Magnetization steps of spins 1/2 on a triangulated polyhedron with 11 vertices

All 11 sites have spin s = 1/2. H = Σ J Sᵢ·Sⱼ over 27 bonds:
J = 1 on the path 1–2–…–11, 1–4, 1–6, 2–4, 2–6, 2–7, 2–11, 3–9, 3–11, 4–6, 4–9, 5–8, 5–9, 6–8, 7–11, 8–10, 8–11, 9–11
Bound the lowest energy E(S) of each total spin. With M the total Sᶻ, which M are provably the ground state's in H − hM?

Bounds on E(S) are rounded outwards (lower ones down, upper ones up). Gaps, steps and percentages come from the printed numbers.

The polarized state has E(11/2) = 27×0.25 = 6.75. A magnon Σ uᵢS⁻ᵢ lowers this by ε if εuᵢ = Σⱼ J sⱼ(uᵢ − uⱼ). Here Σⱼ J sⱼ is 1.5 on {1,10}, 3 on {2,4,6,8,9,11} and 2 on {3,5,7}, which leads to ε(ε − 1)(ε − 3)(ε − 4)²(ε² − 5ε + 11/2)³ = 0. The largest ε is 4 (2-fold). Magnons are bosons whose hard cores and SᶻSᶻ repulsion (J > 0) only raise the energy, so E(11/2 − k) ≥ 6.75 − 4k, and ε is the saturation field. A mode with this ε has u = 1 on {2,9} and −1 on {4,11}, and 0 elsewhere.

For S = 5/2, split H − (69/34)M into solvable pieces and their symmetry images, whose minima add up to a lower bound. S(A) sums the spins on the sites A, and a ⊗ b → c gives the sizes of two spins and of their sum. M′ is a piece's own M:
  (5/34) S₂·S(1,3) − (15/68)M′ is least at 1/2 ⊗ 1 → 1/2: (5/34)×(−1) − (15/68)×(1/2) = −35/136 [12 images]
  (1/17) S₂·S(3,7) − (3/34)M′ is least at 1/2 ⊗ 1 → 1/2: (1/17)×(−1) − (3/34)×(1/2) = −7/68; likewise S₄·S(3,5), S₆·S(5,7), S₈·S(5,7), S₉·S(3,5) and S₁₁·S(3,7)
  (5/34) S(2,3,4)² − (27/68)M′ is least at spin 1/2: (5/34)×(3/4) − (27/68)×(1/2) = −3/34; likewise S(2,6,7)², S(3,9,11)², S(4,5,6)², S(5,8,9)² and S(7,8,11)²
  (1/4) S(2,3,11)² is least at spin 1/2: (1/4)×(3/4) = 3/16; likewise S(2,7,11)², S(3,4,9)², S(4,5,9)², S(5,6,8)² and S(6,7,8)²
  (6/17) S(1,2,4,6)² − (12/17)M′ is least at spin 0: (6/17)×0 − (12/17)×0 = 0; likewise S(8,9,10,11)²
Bonds in several pieces get their full J: 12/17 + 2×5/34 = 1 on 1–2; 1/2 + 5/17 + 5/34 + 1/17 = 1 on 2–3; 12/17 + 5/17 = 1 on 2–4; 2×1/2 = 1 on 2–11 (and bonds equivalent by symmetry). The pieces' fields total 12/17 + 6×15/68 = 69/34 on 1, 10; 12/17 + 2×27/68 + 2×15/68 + 3/34 = 69/34 on 2, 4, 6, 8, 9, 11; 2×27/68 + 4×15/68 + 4×3/34 = 69/34 on 3, 5, 7. Subtract the squares' s(s+1) terms, 1017/136. The sum is −12×35/136 − 6×7/68 − 6×3/34 + 6×3/16 − 1017/136 = −180/17, so at M = S, E(S) ≥ −180/17 + (69/34)S.

A moment bound minimizes ⟨H⟩ requiring only ⟨O†O⟩ ≥ 0 for spin polynomials O of a given degree (at degree 3, scalars and vectors on connected sites), and that S² acts as S(S+1) in the moments used. From degree 2 it also uses two facts about a sector's lowest state: ⟨[H, Sᵢ·Sⱼ×Sₖ]⟩ = 0, and ⟨[O, [H, O]]⟩ ≥ 0 for O = Σ c Sᵢ·Sⱼ. At S = 5/2 the sizes are 10 (<0.1 s), 116 (0.1 s) and 661 (1 s) moments. Certified bounds on E(S), with the pieces retuned for each S:
S | multiplets | magnons ≥ | pieces ≥ | degree 1 ≥ | degree 2 ≥ | degree 3 ≥ | trial ≤
9/2 | 10 | 2.750 | 2.500 | −2.652 | 2.702 | 2.749 | 2.750
7/2 | 44 | −1.250 | −1.750 | −5.385 | −0.728 | −0.632 | −0.621
5/2 | 110 | −5.250 | −5.515 | −7.281 | −3.300 | −3.229 | −3.220
3/2 | 165 | −9.250 | −6.750 | −8.332 | −4.778 | −4.595 | −4.503
1/2 | 132 | −13.250 | −6.750 | −8.501 | −5.422 | −5.232 | −5.177

Relative to the spectrum's width, about 6.75 + 5.177 = 11.927, the worst gaps to the trial energies are 68% for magnons (at S = 1/2), 19% for pieces (at S = 5/2), 45% for degree 1 (at S = 9/2), 2.3% for degree 2 (at S = 3/2) and 0.77% for degree 3 (at S = 3/2).

M = S is lowest wherever its trial energy − hS is below the lower bound − hS′ of every other spin S′. That proves these steps below saturation:
  M = 1/2 between h = 0 and −4.595 + 5.177 = 0.582
  M = 3/2 between h = −4.503 + 5.232 = 0.729 and −3.229 + 4.503 = 1.274
  M = 5/2 between h = −3.22 + 4.595 = 1.375 and −0.632 + 3.22 = 2.588
  M = 7/2 between h = −0.621 + 3.229 = 2.608 and 2.75 + 0.621 = 3.371
  M = 9/2 between h = 2.75 + 0.632 = 3.382 and 6.75 − 2.75 = 4
The widest of these, at 5/11 of the full M, spans 30% of the saturation field.